Moment hierarchy for the mixed-field Ising antiferromagnet on the triangle-decorated simple cubic lattice, J = (1, 1), g = 3.5, h = 0.6

Spins 1/2 with Pauli matrices X, Y, Z sit on the infinite simple cubic lattice with an extra site joined to both ends of every bond. Its 3D cell has four sites (A, B1 to B3), and A(1,0,0) is A shifted by (1,0,0) cells. Each cell's nine bonds form two symmetry classes:
class 1, J₁ = 1: A–A(1,0,0), A–A(0,1,0), A–A(0,0,1) (original bonds, making a connected net)
class 2, J₂ = 1: A–B1, A–B1(0,1,0), A–B2, A–B2(0,0,1), A–B3, A–B3(−1,0,0) (making a connected net)
H = Σ J ZᵢZⱼ − h Σ Xᵢ − g Σ Zᵢ counts each bond once, with g = 3.5 and h = 0.6. Bound the ground-state energy per site, e.

Bounds and proved ranges are rounded outwards (lower ends down, upper ends up), and a tiny safety margin can shift even round values. Gaps and percentages come from the printed numbers.

Let z₁, z₂ be the means of ⟨ZZ⟩ over each class, x(A), x(B) those of ⟨X⟩ over each letter's sites and m(A), m(B) those of ⟨Z⟩ over each letter's sites. Then e = 0.75 z₁ + 1.5 z₂ − 0.15 x(A) − 0.45 x(B) − 0.875 m(A) − 2.625 m(B). Squares give a first bound. Products are symmetrized, so that anticommuting strings cancel, and a string outside H is bounded by ±1.
Call A site 0 and A(1,0,0), A(−1,0,0), A(0,1,0), A(0,−1,0), A(0,0,1), A(0,0,−1), B1, B2, B3, B1(0,1,0), B2(0,0,1), B3(−1,0,0) sites 1 to 12, with T₁ = Z₀Z₁+Z₀Z₂+Z₀Z₃+Z₀Z₄+Z₀Z₅+Z₀Z₆, T₂ = Z₀Z₇+Z₀Z₈+Z₀Z₉+Z₀Z₁₀+Z₀Z₁₁+Z₀Z₁₂, T₃ = X₀ and T₄ = Z₀. For V = 2.53 + 0.41 T₁ − 0.65 T₃ + T₄,
  0 ≤ V² = 6.4009 + 2.0746 T₁ − 3.289 T₃ + 5.06 T₄ + 0.1681 T₁² − 0.533 T₁T₃ + 0.82 T₁T₄ + 0.4225 T₃² − 1.3 T₃T₄ + T₄².
On average T₁ = 6z₁, T₃ = x(A), T₄ = m(A), T₁² ≤ 36, T₁T₃ = 0, T₁T₄ = 6m(A), T₃² = 1, T₃T₄ = 0 and T₄² = 1, so 12.4476 z₁ − 3.289 x(A) + 9.98 m(A) ≥ −13.875.
Call B1 site 0 and A, A(0,−1,0) sites 1 to 2, with T₁ = Z₀Z₁+Z₀Z₂, T₂ = X₀ and T₃ = Z₀. For V = −1.13 − 0.29 T₁ + 0.17 T₂ + T₃,
  0 ≤ V² = 1.2769 + 0.6554 T₁ − 0.3842 T₂ − 2.26 T₃ + 0.0841 T₁² − 0.0986 T₁T₂ − 0.58 T₁T₃ + 0.0289 T₂² + 0.34 T₂T₃ + T₃².
On average T₁ = 2z₂, T₂ = x(B), T₃ = m(B), T₁² = 2 + 2z₁, T₁T₂ = 0, T₁T₃ = 2m(A), T₂² = 1, T₂T₃ = 0 and T₃² = 1, so 0.1682 z₁ + 1.3108 z₂ − 0.3842 x(B) − 1.16 m(A) − 2.26 m(B) ≥ −2.474.
Multiplying by 0.04479 and 1.144 and adding gives e ≥ −3.45172 + R, with the remainder R = 0.00006 z₁ + 0.00045 z₂ − 0.00269 x(A) − 0.01048 x(B) + 0.00504 m(A) − 0.03956 m(B) (rounded away from zero). Since z₁ ≥ −1, z₂ ≥ −1, x(A) ≤ 1, x(B) ≤ 1, m(A) ≥ −1 and m(B) ≤ 1, R ≥ −0.05828. So e ≥ −3.5100.

Any state bounds e from above. These repeat a unit along the given cell vectors, perhaps with commuting or disjoint gates on top, so that interval arithmetic can evaluate them on the infinite lattice.
optimized unit | repeated by | e ≤
eight unentangled spins | (1,1,0) (1,0,1) (0,1,1) | −3.4222
eight spins with 18 commuting gates exp(−iθSᶻSᶻ), one a bond, in local axes | (1,1,0) (1,0,1) (0,1,1) | −3.4222
one 8-site cluster | (1,1,0) (1,0,1) (0,1,1) | −3.4222
one 16-site cluster joined by three 4-site gates | (1,0,1) (1,0,−1) (0,2,0) | −3.4222

The matrix ⟨P†Q⟩ over any list of operators is positive semidefinite in every state. A ground state averaged over symmetries keeps its energy, so entries can be equated under translations and 48 point operations, and many vanish or coincide by spin symmetries and time reversal. Optimizing over the remaining entries, or moments, is a semidefinite program, whose dual certificate is verified in interval arithmetic. Lists are centred on A and B1, with 1 included, and reach is the sum of an operator's sites' distances from the centre, in bonds. For example, with A, A(1,0,0), B1, A(−1,0,0) as sites 0 to 3, the matrix's real part includes
P \ Q | Z₀ | Z₁ | Z₂ | Z₃ | iY₀
Z₀ | 1 | z₁ | z₂ | z₁ | x(A)
Z₁ | z₁ | 1 | ⟨Z₁Z₂⟩ | ⟨Z₁Z₃⟩ | 0
Z₂ | z₂ | ⟨Z₁Z₂⟩ | 1 | ⟨Z₁Z₂⟩ | 0
Z₃ | z₁ | ⟨Z₁Z₃⟩ | ⟨Z₁Z₂⟩ | 1 | 0
iY₀ | x(A) | 0 | 0 | 0 | 1

rung | operators added (how many at each centre) | moments | e ≥ | relative gap to −3.4222 | seconds
1 | X, Y, Z to reach 1 (39+9); H's own bond strings to reach 1 (12+2) | 56 | −3.4242 | 0.058% | <0.1
2 | H's own bond strings to reach 3 (78+23) | 169 | −3.4238 | 0.047% | 0.2
3 | other Pauli strings on bonds to reach 2 (144+24) | 625 | −3.4225 | 0.0088% | 1
4 | X, Y, Z to reach 2 (183+69); H's own bond strings to reach 4 (108+37) | 1326 | −3.4223 | 0.0029% | 7

Starting from rung 3's −3.4225, each group of operators is either dropped or extended by one shell, and the extensions' gains were used to choose rung 4:
operators | e ≥ if dropped | next reach (how many) | moments | e ≥ if extended
X, Y, Z | −3.4225 | 2 (183+69) | 1200 | −3.4223
H's own bond strings | −3.4225 | 4 (108+37) | 737 | −3.4224
other Pauli strings on bonds | −3.4238 | not run | – | –

Rung 4 raises the −3.5100 worked out above to −3.4223, with a separate certificate that isn't printed. So −3.4223 ≤ e ≤ −3.4222. Minimizing and maximizing a mean under rung 3 and e ≤ −3.4222 bounds it too.
symmetry-averaged mean | rung 4, uncertified | best trial state | proved range
z₁ | −0.983 | −0.983 | −0.988 to −0.976
z₂ | −0.006 | −0.006 | −0.009 to −0.003
x(A) | 0.120 | 0.119 | not run
x(B) | 0.169 | 0.169 | not run
m(A) | −0.006 | −0.006 | not run
m(B) | 0.986 | 0.986 | 0.983 to 0.988
ZZ on A–B1(1,0,0) (2 steps) | −0.006 | not run | −0.009 to −0.003
ZZ on A–A(1,1,0) (2 steps) | 0.983 | not run | 0.976 to 0.988
ZZ on A–B1(1,0,1) (3 steps) | −0.006 | not run | not run
ZZ on A–A(1,1,1) (3 steps) | −0.983 | not run | not run

At other values of h, rung 3 and a state with commuting gates, its repeating unit and angles chosen afresh for each row, give these bounds, beside some of the rung's uncertified means:
h | e ≥ | e ≤ | relative gap | x(A) | x(B) | ZZ on A–B1(1,0,0)
0 | −3.3751 | −3.3749 | 0.0059% | 0.00 | 0.00 | 0.00
0.2 | −3.3803 | −3.3802 | 0.0030% | 0.04 | 0.06 | −0.001
0.4 | −3.3962 | −3.3960 | 0.0059% | 0.08 | 0.11 | −0.003
0.8 | −3.4590 | −3.4585 | 0.014% | 0.16 | 0.22 | −0.01
1 | −3.5054 | −3.5045 | 0.026% | 0.21 | 0.27 | −0.01
1.4 | −3.6265 | −3.6241 | 0.066% | 0.29 | 0.37 | −0.02